An electron and two charges in a hard ellipse

Let r₁ and r₂ be the distances from z = −0.25 and z = 0.25 on the axis. An electron is kept to r₁ + r₂ < 2.5, with ψ = 0 on the boundary and H = −½∇² − 1/r₁ − 1/r₂, in effective atomic units. Enclose E, the lowest level that is even in y, in the continuum (y, z) plane.

Bounds are rounded outwards (lower ones down, upper ones up), as are the least and greatest ratios before they are added. Gaps come from the printed numbers.

Removing the wall and merging the charges gives E ≥ −8.

With ξ, η = (r₁ ± r₂)/0.5 and ψ = f(ξ)g(η), 2r₁r₂(H − ε)ψ/ψ = α(ξ) + β(η), where
  αf = (1 − ξ²)f″ − ξf′ − (0.125εξ² + ξ)f,
  βg = (η² − 1)g″ + ηg′ + 0.125εη²g.
For positive f and g that vanish at the wall, min α + min β ≥ 0 proves E ≥ ε, and max α + max β ≤ 0 proves E ≤ ε, since (H − ε)ψ/ψ then has one sign (Barta). Put ξ = 1 + 4t in f and η = 1 − 2t in g, with derivatives in t from now on. When a quotient's numerator and denominator are expanded in t^j(1 − t)^(n − j), it is a weighted mean of the ratios of their coefficients.

At ε = −6:
  αf = −(½t + t²)f″ − (0.25 + t)f′ − (0.25 − 2t − 12t²)f, and a finite α needs f″(1) = −(5/6)f′(1),
  f = (1 − t)(55 − 111t + 110t² − 54t³ + 12t⁴) = 55 − 166t + 221t² − 164t³ + 66t⁴ − 12t⁵,
  α = (27.75 + 13.75t + 17.5t² − 477.5t³ + 909t⁴ − 624t⁵ + 144t⁶)/(55 − 111t + 110t² − 54t³ + 12t⁴),
  with ratios 27.75/55 ≈ 0.5045, 180.25/219 ≈ 0.8231, 502.5/380 ≈ 1.3224, 285/376 ≈ 0.7580, 135.25/225 ≈ 0.6011, 66.75/77 ≈ 0.8669, 10.5/12 ≈ 0.8750.
  βg = −(t − t²)g″ − (0.5 − t)g′ − (0.75 − 3t + 3t²)g,
  g = 2 − t + t²,
  β = (−1 + 2.75t − 5.75t² + 6t³ − 3t⁴)/(2 − t + t²),
  with ratios −1/2 ≈ −0.5000, −1.25/7 ≈ −0.1786, −3.5/10 ≈ −0.3500, −1.25/7 ≈ −0.1786, −1/2 ≈ −0.5000.
Since 0.504 − 0.500 > 0, E ≥ −6.

At ε = −4:
  αf = −(½t + t²)f″ − (0.25 + t)f′ − (0.5 − 8t²)f,
  f = (1 − t)(39 − 64t + 58t² − 27t³ + 6t⁴) = 39 − 103t + 122t² − 85t³ + 33t⁴ − 6t⁵,
  α = (6.25 − 22.25t + 59.5t² − 188t³ + 311t⁴ − 216t⁵ + 48t⁶)/(39 − 64t + 58t² − 27t³ + 6t⁴),
  with ratios 6.25/39 ≈ 0.160, 15.25/170 ≈ 0.090, 42/323 ≈ 0.130, −47.5/345 ≈ −0.138, −24.75/218 ≈ −0.114, 6.25/77 ≈ 0.081, −1.5/12 ≈ −0.125.
  βg = −(t − t²)g″ − (0.5 − t)g′ − (0.5 − 2t + 2t²)g,
  g = 2 − t + t²,
  β = (−0.5 + ½t − 2.5t² + 4t³ − 2t⁴)/(2 − t + t²),
  with ratios −0.5/2 ≈ −0.250, −1.5/7 ≈ −0.214, −4/10 ≈ −0.400, −1.5/7 ≈ −0.214, −0.5/2 ≈ −0.250.
Since 0.17 − 0.21 < 0, E ≤ −4.

Polynomials fitted to flatten α and β do better, and are checked exactly. Numerical solutions guide the fits and each ε. The ranges are taken at ε ≈ E, and gaps are relative to the free level's binding 2 for charge 1. Degrees 2, 3 and 4 gave no enclosure.
degree | range of α | range of β | lower | upper | relative gap | seconds
6 | 0.0047 | 8.2e-7 | −4.732 | −4.699 | 0.017 | 0.2
8 | 0.0016 | 1.9e-9 | −4.7196 | −4.7096 | 0.0050 | 0.2
11 | 3.6e-5 | 2.8e-12 | −4.71473 | −4.71450 | 1.2e-4 | 0.2
15 | 2.0e-7 | 3.0e-16 | −4.7146173 | −4.7146159 | 7.0e-7 | 0.2
α and β approach the separation constants 0.3055 and −0.3055 (uncertified).

Varying the wall's ξ:
wall's ξ | lower | upper
3.8 | −4.3000 | −4.2999
5 | −4.7147 | −4.7146
6.6 | −4.8088 | −4.8087
8.2 | −4.8204 | −4.8198